Proving the ground-state spin of a seven-site cluster with 13 bonds as a hopping varies

The seven sites have one orbital each, and the 13 bonds are 1–2–3–4, 6–7, 1–3, 1–4, 1–5, 1–6, 1–7, 2–4, 2–5, 2–6 and 3–5. The Hamiltonian is H = −t Σ hᵢⱼ + U Σ nᵢ↑nᵢ↓, where hᵢⱼ = Σσ (c†ᵢσ cⱼσ + h.c.) hops along a bond. Here t = −1 and U = 6, so energies are in units of |t|.

Let H(λ) be this Hamiltonian with the hopping on 2–3 multiplied by λ. E(S) is the finite model's lowest energy with four electrons and total spin S. Which spin is lowest at each point of 1 ≤ λ ≤ 2?

Lower bounds are rounded down, intervals where the spin is proved are rounded inwards, and those that contain a crossing outwards. Percentages come from the printed intervals.

Values on a grid prove nothing in between, but each E is a minimum of functions linear in λ, and so is concave. It therefore lies above the chord through any two lower bounds, between their points, and below the straight line ⟨H(λ)⟩ of any one trial state, whose slope is that state's hopping energy on the scaled bonds per unit λ. The lower bounds below come from verified Cholesky factorizations (the numbers of multiplets are 196 for S = 0 and 210 for S = 1; 0.2 s in all), and the lines from the lowest state at each point, rounded upwards.

λ | E(0) ≥ | line above E(0) | E(1) ≥ | line above E(1) | other spins ≥
1 | −5.7017 | −5.119 − 0.5825λ | −5.7817 | −5.5919 − 0.1896λ | −5.2439
1.25 | −5.8603 | −5.008 − 0.6817λ | −5.8601 | −5.3358 − 0.4192λ | −5.3641
1.4 | −5.9664 | −4.9408 − 0.7325λ | −5.9302 | −5.2137 − 0.5117λ | −5.4407
2 | −6.4599 | −4.6432 − 0.9083λ | −6.3117 | −4.8365 − 0.7375λ | −5.7776

The lines above E(0) from λ = 1.4 and 2 meet at λ ≈ 1.6928, at a height of −6.1808. The nearest rival chord, under E(1), is at −6.1164 there and clears both ends too, so S = 0 on that whole interval. Between λ = 1.4 and 1.25, the chord under E(1) minus the line −4.9408 − 0.7325λ above E(0) goes from 0.0361 to −0.003675, which gives S = 0 from 1.4 down to 1.264. The points were chosen one at a time, each near the middle of a long stretch that was still open. Using every interval's chords and the lines from its two ends, they decide this much:

point added | proved | share of the range left open
1 and 2 | S = 1 on (1, 1.14); S = 0 on (1.61, 2) | 47%
1.4 | S = 1 on (1, 1.16); S = 0 on (1.31, 2) | 15%
1.25 | S = 1 on (1, 1.2476); S = 0 on (1.25, 2) | 0.24%

The triplet and the singlet cross somewhere in 1.2476 ≤ λ ≤ 1.2500. At λ = 1.25 their lines' slopes are −0.4192 and −0.6817, so raising λ favours the singlet.